Two-mode Rabi model: bounds on ⟨σz⟩

A doublet (σz = ±1, σ₊ = σ₋† = |↑⟩⟨↓|) couples to untruncated oscillators a and b. In units of a's quantum,
H = a†a + b†b + 0.1σz + 0.4(ab + a†b†)(σ₊ + σ₋).
Enclose ⟨σz⟩ in the lowest of the states that H connects to |0,0,↓⟩ (no quanta in a, none in b).

Bounds, which may include a small safety margin, are rounded outwards (lower ones down, upper ones up), and pivots are rounded down. Widths come from the printed numbers.

abσ₊ annihilates |0,0,↓⟩, and a†b†σ₊ and a†b†σ₋ alternately generate |0,0,↓⟩, |1,1,↑⟩, |2,2,↓⟩, |3,3,↑⟩, |4,4,↓⟩, …. In this chain d(n) = ⟨n|H|n⟩ and β(n) = ⟨n−1|H|n⟩², counting sites from 0.
|2j,2j,↓⟩: d(2j) = 2j + 2j − 0.1 = 4j − 0.1, β(2j) = 0.16(2j)².
|2j+1,2j+1,↑⟩: d(2j+1) = (2j+1) + (2j+1) + 0.1 = 4j + 2.1, β(2j+1) = 0.16(2j+1)².
Thus d = −0.1, 2.1, 3.9, 6.1, 7.9, 10.1, 11.9, 14.1, … and β = 0, 0.16, 0.64, 1.44, 2.56, 4, 5.76, 7.84, ….

The lowest state is a trial state for H + εσz, whose lowest level therefore obeys E(ε) ≤ E(0) + ε⟨σz⟩. So E(0) is needed from above, and E(±ε) from below. The state ψ = (100, −19, 4, −1) has Σψ² = 10378 and Σdψ² = −1000 + 758.1 + 62.4 + 6.1 = −173.4, and the links subtract 2(1900√0.16 + 76√0.64 + 4√1.44) ≥ 1651.2, so ⟨H⟩ ≤ (−173.4 − 1651.2)/10378 ≤ −0.1758. Its own value of σz, (−10000 + 361 − 16 + 1)/10378 ≈ −0.930, is no bound.

For ε = 0.05, d(2j) = 4j − 0.15 and d(2j+1) = 4j + 2.15. For any weight q > 0, a link can lower the energy by at most qψ(n)² + (β/q)ψ(n−1)², by a completed square. So H ≥ diag R, with R(n) = d(n) − q(n) − β(n+1)/q(n+1) and q(0) = 0. The weights q(2j) = 1.6(2j) and q(2j+1) = 1.6(2j+1) give
R(2j) = 4j − 0.15 − 1.6(2j) − 0.1(2j+1) = 0.6j − 0.25,
R(2j+1) = 4j + 2.15 − 1.6(2j+1) − 0.1(2j+2) = 0.6j + 0.35.
Beyond site 3, R(n) ≥ R(4) = 0.95 ≥ x = −0.2227, so there the pivots of H − x, eliminated inwards by p(n) = d(n) − x − β(n+1)/p(n+1), are at least q(n). From q(4) = 6.4, rounding down:
p(3): 6.3727 − 2.56/6.4 → 5.9727
p(2): 4.0727 − 1.44/5.9727 → 3.8316
p(1): 2.3727 − 0.64/3.8316 → 2.2056
p(0): 0.0727 − 0.16/2.2056 → 0.0001
All are positive, so E(0.05) ≥ −0.2227.

For ε = −0.05, d(2j) = 4j − 0.05 and d(2j+1) = 4j + 2.05. The same q gives R(2j) = 0.6j − 0.15 and R(2j+1) = 0.6j + 0.25. Beyond site 3, R(n) ≥ R(4) = 1.05 ≥ x = −0.1297, and from q(4) = 6.4:
p(3): 6.1797 − 2.56/6.4 → 5.7797
p(2): 4.0797 − 1.44/5.7797 → 3.8305
p(1): 2.1797 − 0.64/3.8305 → 2.0126
p(0): 0.0797 − 0.16/2.0126 → 0.0002
So E(−0.05) ≥ −0.1297.

Hence ⟨σz⟩ ≥ (−0.2227 + 0.1758)/0.05 = −0.938 and ⟨σz⟩ ≤ (−0.1758 + 0.1297)/0.05 = −0.922. With more digits in the energies:
last site kept | ε | lower | upper | width/range of σz
1 | ±0.1 | −1.01 | −0.85 | 0.080
1 | ±0.01 | −1.59 | −0.27 | 0.66
1 | ±0.001 | −7.5 | 5.7 | 6.6
3 | ±0.1 | −0.937 | −0.923 | 0.0070
3 | ±0.01 | −0.9335 | −0.9275 | 0.0030
3 | ±0.001 | −0.955 | −0.906 | 0.025
7 | ±0.1 | −0.937 | −0.923 | 0.0070
7 | ±0.01 | −0.9312 | −0.9299 | 6.5e-4
7 | ±0.001 | −0.93060 | −0.93047 | 6.5e-5

The curvature −E″(0) ≈ 0.12 adds about 0.12|ε| to the width at small ε, while errors in the energies are divided by |ε|. From the row with last site 7 and ε = ±0.001, −0.93060 ≤ ⟨σz⟩ ≤ −0.93047.